Exactly solvable pieces for the mixed-spin (2, 3/2) Heisenberg model on a bond-depleted simple cubic lattice, J = (1, 1, 1/3)

Spins 2 (A sites) and 3/2 (B sites) sit on an infinite simple cubic lattice with 1/12 of its bonds removed. Its 3D cell has four sites (A1, A2, B1, B2), and A2(0,1,1) is A2 shifted by (0,1,1) cells. Each cell's eleven bonds form three symmetry classes:
class 1, J₁ = 1: A1–A2, A1–A2(0,1,1) (making chains)
class 2, J₂ = 1: B1–B2 (making dimers)
class 3, J₃ = 1/3: A1–B1(0,1,0), A1–B1(1,1,1), A1–B2, A1–B2(1,1,0), A2–B1, A2–B1(1,1,0), A2–B2(1,0,0), A2–B2(0,0,−1) (making sheets)
H = Σ J Sᵢ·Sⱼ counts each bond once, with ħ = 1. Bound the ground-state energy per site, e.

Decimal bounds are rounded outwards (lower ones down, upper ones up). Gaps and percentages come from the printed numbers.

Let cₖ be the mean of ⟨S·S⟩ over class k. The classes have 1/2, 1/4 and 2 bonds per site, so e = (1/2)c₁ + (1/4)c₂ + (2/3)c₃. An operator inequality on a small piece, averaged over its symmetry copies, constrains c₁, c₂ and c₃ in any state. Minimizing e under such constraints gives a lower bound. A piece's sites are numbered as listed, and a sum of spins shares its letter with its quantum number.

Single bonds allow −6 ≤ c₁ ≤ 4 for spins 2 and 2, −15/4 ≤ c₂ ≤ 9/4 for spins 3/2 and 3/2 and −9/2 ≤ c₃ ≤ 3 for spins 3/2 and 2, so e ≥ −111/16, with the optimum c = (−6, −15/4, −9/2).

Stars.
(a) On the two-arm star {B1, B2, A2}, K = S₂+S₃ and T = S₁+K give S₁·K = (1/2)T(T+1) − (1/2)K(K+1) − 15/8, with minimum −27/4 at (K, T) = (7/2, 2) (next −21/4 at (5/2, 1), then −15/4 at (3/2, 0) and (7/2, 3)). Its bonds 1–2 (class 2) and 1–3 (class 3) give c₂ + c₃ ≥ −27/4, which the last optimum's −33/4 violates.
(b) On the three-arm star {A1, B2, A2, A2(0,1,1)}, K = S₂+S₃+S₄ and T = S₁+K give S₁·K = (1/2)T(T+1) − (1/2)K(K+1) − 3, with minimum −13 at (K, T) = (11/2, 7/2) (next −11 at (9/2, 5/2), then −9 at (7/2, 3/2)). Its bonds 1–3, 1–4 (class 1) and 1–2 (class 3) give 2c₁ + c₃ ≥ −13, which the last optimum's −33/2 violates.
(c) On the three-arm star {B1, B2, A2, A1(0,−1,0)}, K = S₂+S₃+S₄ and T = S₁+K give S₁·K = (1/2)T(T+1) − (1/2)K(K+1) − 15/8, with minimum −39/4 at (K, T) = (11/2, 4) (next −33/4 at (9/2, 3), then −27/4 at (7/2, 2)). Its bonds 1–2 (class 2) and 1–3, 1–4 (class 3) give c₂ + 2c₃ ≥ −39/4, which the last optimum's −51/4 violates.
By (a), (b) and (c), e = (1/12)(c₂ + c₃) + (1/4)(2c₁ + c₃) + (1/6)(c₂ + 2c₃) ≥ −9/16 − 13/4 − 13/8 = −87/16, now at c = (−5, −15/4, −3).

Complete multipartite pieces.
(d) On the square {B1, A1, B2, A2} (opposite corners first), K = S₁+S₂, L = S₃+S₄ and T = K+L give K·L = (1/2)T(T+1) − (1/2)L(L+1) − (1/2)K(K+1), with minimum −63/4 at (K, L, T) = (7/2, 7/2, 0) (next −59/4 at (7/2, 7/2, 1)). Its bonds 2–4 (class 1), 1–3 (class 2) and 1–4, 2–3 (class 3) give c₁ + c₂ + 2c₃ ≥ −63/4, which the last optimum's −59/4 satisfies.
They gain nothing, as c = (−5, −15/4, −3) still satisfies both inequalities kept for these pieces. The other is 4c₃ ≥ −15, from equal weights on the square {B2, B1(0,1,0), A1, A2(−1,0,0)} (opposite corners first).

Trial states give upper bounds.
Put A2 and B2 down and A1 and B1 up, reversing with each step along the first, second or third axis. Then 2 of 2, 1 of 1 and 8 of 8 bonds are antiparallel, so c = (−4, −9/4, −3) and e ≤ −73/16 = −4.5625.
On each antiparallel bond of class 1 or 2, with i up and j down, now apply exp(−2iθ SˣᵢSʸⱼ), and write s = sin θ, u = cos θ. These gates commute, and a partner of spin S shortens a site's mean spin by u^(2S). Summing 2S over a site's partners gives m = 8 (A1, A2) and 3 (B1, B2). With g = uᵐ⁻¹, a gated bond's ⟨S·S⟩ is multiplied by gᵢgⱼ + s(gᵢ + gⱼ), and any other's by u^(2S) for each partner that its ends don't share:
  c₁ = −4u¹⁴ − 8su⁷
  c₂ = −(9/4)u⁴ − (9/2)su²
  c₃ = −3u¹¹
At s = 0.09, c ≈ (−4.4784, −2.6154, −2.8688) and e ≤ −4.8055.

Each row keeps the pieces above it, except in the last column. Gaps run from the exact fractions above to the −4.8055 of the gated state, relative to its magnitude.
pieces added | inequalities kept for these pieces (the strongest for each left side) | e ≥ | gap | e ≥ from these and single bonds
single bonds | 6 | −6.9375 | 44% | −6.9375
stars | 10 | −5.4375 | 13% | −5.4375
complete multipartite pieces | 2 | −5.4375 | 13% | −6.0625
The last column also rests on:
  for complete multipartite pieces, e = (1/4)c₁ + (1/4)(c₁ + c₂ + 2c₃) + (1/24)(4c₃) ≥ −3/2 − 63/16 − 5/8 = −97/16
Of the inequalities kept in all rows together, seven aren't printed above, as no bound in the table needs them.

So −5.4375 ≤ e ≤ −4.8055. The gated state leaves slack 1.2658 in (a), 1.1744 in (b) and 1.3970 in (c). Multiplied by 1/12, 1/4 and 1/6, that is 17%, 46% and 37% of the gap of 0.6320. With e ≤ −4.8055, single bonds and the lettered inequalities force −5.759 ≤ c₁ ≤ −3.236; c₂ ≤ 1.278; c₃ ≤ −1.483.